Frustrating spins 3/2 on a ring of 5

All 5 sites have spin s = 3/2. H = Σ J Sᵢ·Sⱼ over 5 bonds:
J = 3 on 1–2, 2–3
J = 1 on 1–5, 3–4
J = x on 4–5
As x rises from 0, bound the first point x* at which the ground state's total spin changes.

Bounds are rounded outwards (lower ones down, upper ones up), and the intercepts and slopes of the states' lines are rounded up. Percentages come from the printed bounds.

Write H = A + xB. For x ≤ 0, Lieb–Mattis applies to the sublattices {1,3} and {2,4,5}, of spins 2×3/2 = 3 and 3×3/2 = 9/2, so S = 3/2. Let E be the lowest energy with S = 3/2, and F that of the other 7 sectors. Certified diagonalization (<0.1 s) gives, at x = 0:
S | multiplets | energy ≥ | slope ⟨B⟩ ≤
1/2 | 20 | −22.253 | −0.915
3/2 | 34 | −23.246 | 2.119
5/2 | 36 | −21.282 | 2.173
7/2 | 30 | −18.523 | 2.230
9/2 | 20 | −14.919 | 2.249
The 3 sectors left out have energy ≥ −7.121.

Split B into solvable pieces:
  S₄·S₅ ≥ −(3/2)×(3/2 + 1) = −3.75
So B ≥ −3.75. By Weyl, F ≥ −22.253 − 3.75x while E's state at x = 0 gives E ≤ −23.245 + 2.119x, so x* ≥ 0.992/5.869 ≥ 0.169.

E and F are concave, so they lie above their chords and below their states' lines ⟨A⟩ + x⟨B⟩. The spin holds while one of E's lines is under F's chords, and has changed once one of F's lines is under E's chords. A coarse scan first finds the spin changed at x = 0.5, so start there.
x = 0.5: E ≥ −22.205 with line −23.218 + 2.029x, and F ≥ −22.722 (S = 1/2) with line −22.238 − 0.966x.
  −23.218 + 2.029x minus F's chord is −0.965 at 0 and 0.5185 at 0.5, so x* ≥ 0.5×0.965/1.4835 ≥ 0.3252.
  −22.238 − 0.966x minus E's chord is 1.008 at 0 and −0.516 at 0.5, so x* ≤ 0.5×1.008/1.524 ≤ 0.3308.
x = 0.328: E ≥ −22.5574 with line −23.2367 + 2.0715x, and F ≥ −22.5574 (S = 1/2) with line −22.2468 − 0.9466x.
  −23.2367 + 2.0715x minus F's chord is −0.9837 at 0 and 0.000152 at 0.328, so x* ≥ 0.328×0.9837/0.983852 ≥ 0.3279.
  −22.2468 − 0.9466x minus E's chord is 0.0001152 at 0.328 and −0.5151 at 0.5, so x* ≤ 0.328 + 0.172×0.0001152/0.5152152 ≤ 0.3281.

So 0.3279 ≤ x* ≤ 0.3281. The width is 0.061% of the lower end, and Weyl's bound reached 52% of that end. To first order in x, S = 1/2 would cross at (−22.253 + 23.246)/(2.119 + 0.915) ≈ 0.327. Classical spins start to cant near 0.375. Further diagonalization finds a ground state with S = 1/2 at x = 0.329, 0.5, 1, 1.5 and 2; S = 3/2 at x = 3, 5 and 10.